Two qubits, and two modes with transverse and anisotropic coupling

With Pauli matrices X, Y, Z and untruncated oscillators a and b, in units of a's quantum,
H = a†a + 2b†b + 0.3(X₁ − X₂)(a + a†) + [(0.4(X₁ + X₂) + 0.2i(Y₁ + Y₂))b† + h.c.].
Bound the ground energy E from below, by sums of squares and by constraints on the ground state's moments.

Bounds are rounded outwards (lower ones down, upper ones up). Gaps and percentages come from the printed numbers, unless stated otherwise.

H is real and commutes with Z₁Z₂(−1)^(a†a + b†b) and the relabelling (2 → 1, 1 → 2, a → −a). A Ritz state with up to 8 quanta gives E ≤ −0.49921958, which is S ≈ 0.499 below the uncoupled level at 0. Dropping the squares A†A with A = 0.3(X₁ − X₂) + a and 2A†A with A = 0.2(X₁ + X₂) + 0.1i(Y₁ + Y₂) + b leaves −0.38 + 0.08(Z₁ + Z₂) + 0.02X₁X₂ − 0.04Y₁Y₂, so E ≥ −0.5509, a gap of 0.10 S.

Any other squares A†A may be dropped too, if what remains acts on the qubits alone. Letting A combine a, a†, b, b† and qubit operators of the same symmetry gives −0.5099, closing 79% of that gap. Further terms in A, the best pair first, with the runners-up in brackets:
Z₁Z₂a and Z₁Z₂a†: −0.5064, 86% closed (in their place, the pair with Z₁Z₂b would reach about −0.5084 and that with Y₁Y₂a −0.5090).
(Z₁a − Z₂a) and (Z₁a† − Z₂a†): −0.5012, 96% closed (in their place, the pair with Y₁Y₂b would reach about −0.5049 and that with Z₁Z₂b −0.5051).
(Z₁a + Z₂a) and (Z₁a† + Z₂a†): −0.5004, 98% closed (in their place, the pair with (i(X₁Y₂a − Y₁X₂a)) would reach about −0.5010 and that with Z₁Z₂b −0.5010).
(i(X₁Y₂a − Y₁X₂a)) and (i(X₁Y₂a† − Y₁X₂a†)): −0.50015, 98% closed (in their place, the pair with Z₁Z₂b would reach about −0.50021 and that with X₁X₂b −0.50028).

Allowing every A that is linear in the oscillators is the same as minimizing ⟨H⟩ over moments of degree 2 with all ⟨A†A⟩ ≥ 0, and gives −0.49944. An eigenstate also has ⟨[H, O]⟩ = 0, which that optimum violates. Of the most violated cases, these four gain most, with shares from unrounded bounds:
[H, X₁a] = −0.3 + 0.3X₁X₂ − X₁a − 0.4(Z₁ab − Z₁b†a) has the mean 0.0011. Imposed alone, it closes under 1% of what is left.
[H, X₁b] = −0.4 + 0.2Z₁ − 0.4X₁X₂ − 0.2iX₁Y₂ − 2X₁b − 0.4(Z₁b² − Z₁b†b) has the mean 9.7e-4. Imposed alone, it closes under 1% of what is left.
[H, iY₁a] = −0.3Z₁ + 0.3iY₁X₂ − iY₁a − 0.6(Z₁a² + Z₁a†a) − 0.8(Z₁ab + Z₁b†a) has the mean 9.9e-4. Imposed alone, it closes under 1% of what is left.
[H, iY₁b] = 0.2 − 0.4Z₁ − 0.4iY₁X₂ + 0.2Y₁Y₂ − 2iY₁b − 0.6(Z₁ab + Z₁a†b) − 0.8(Z₁b² + Z₁b†b) has the mean 0.0011. Imposed alone, it closes under 1% of what is left.
A ground state has ⟨O†[H, O]⟩ ≥ 0 as well, since O cannot lower its energy. The cases that limit the fourth moments are
O = a²: ⟨0.6(X₁a†²a − X₂a†²a) + 2a†²a²⟩ ≤ 0.
O = ab: ⟨0.4(X₁a†b†a + X₂a†b†a) + 0.2i(Y₁a†b†a + Y₂a†b†a) + 0.3(X₁a†b†b − X₂a†b†b) + 3a†b†ab⟩ ≤ 0.
O = b²: ⟨0.8(X₁b†²b + X₂b†²b) + 0.4i(Y₁b†²b + Y₂b†²b) + 4b†²b²⟩ ≤ 0.

In the table O runs over the products whose commutator fits the degree, and ⟨Oᵢ†[H, Oⱼ]⟩ is a positive matrix.
constraints | moments | lower bound | gap/S | time
degree 2: squares | 38 | −0.49944 | 4.4e-4 | 20 ms
and [H, O] | 38 | −0.49942 | 4.0e-4 | 20 ms
and O†[H, O] | 38 | −0.49942 | 4.0e-4 | 40 ms
degree 4: squares alone | 157 | −0.49944 | 4.4e-4 | 90 ms
and O†[H, O] for O = a², ab, b² | 157 | −0.49922051 | 1.9e-6 | 0.1 s
and [H, O] | 157 | −0.49922027 | 1.4e-6 | 0.1 s
and O†[H, O] | 157 | −0.49921959* | 2.0e-8 | 0.5 s
*Proved, but the solver was too inaccurate to tell whether these constraints give more.
Squares of degree 4 alone gain nothing, as their quartic terms cannot cancel. The solver's residuals are bounded with the ground state's ‖aᵏψ‖ ≤ 0.6ᵏ and ‖bᵏψ‖ ≤ 0.6ᵏ, which follow from taking those powers for O. Maximizing ⟨H⟩ under the last row's constraints gives E ≤ −0.49848 with no trial state.

With ⟨H⟩ held below the Ritz bound, the sixth row encloses these moments of the equal mixture of ground states:
moment | first row's optimum (uncertified) | proved
⟨X₁a⟩ | −0.328 | [−0.3277, −0.3276]
⟨X₁b⟩ | −0.209 | [−0.2090, −0.2089]
⟨iY₁b⟩ | 0.240 | [0.2403, 0.2404]
⟨a²⟩ | 0.197 | [0.1965, 0.1966]
⟨a†a⟩ | 0.175 | [0.1742, 0.1743]
⟨b†b⟩ | 0.124 | [0.1231, 0.1232]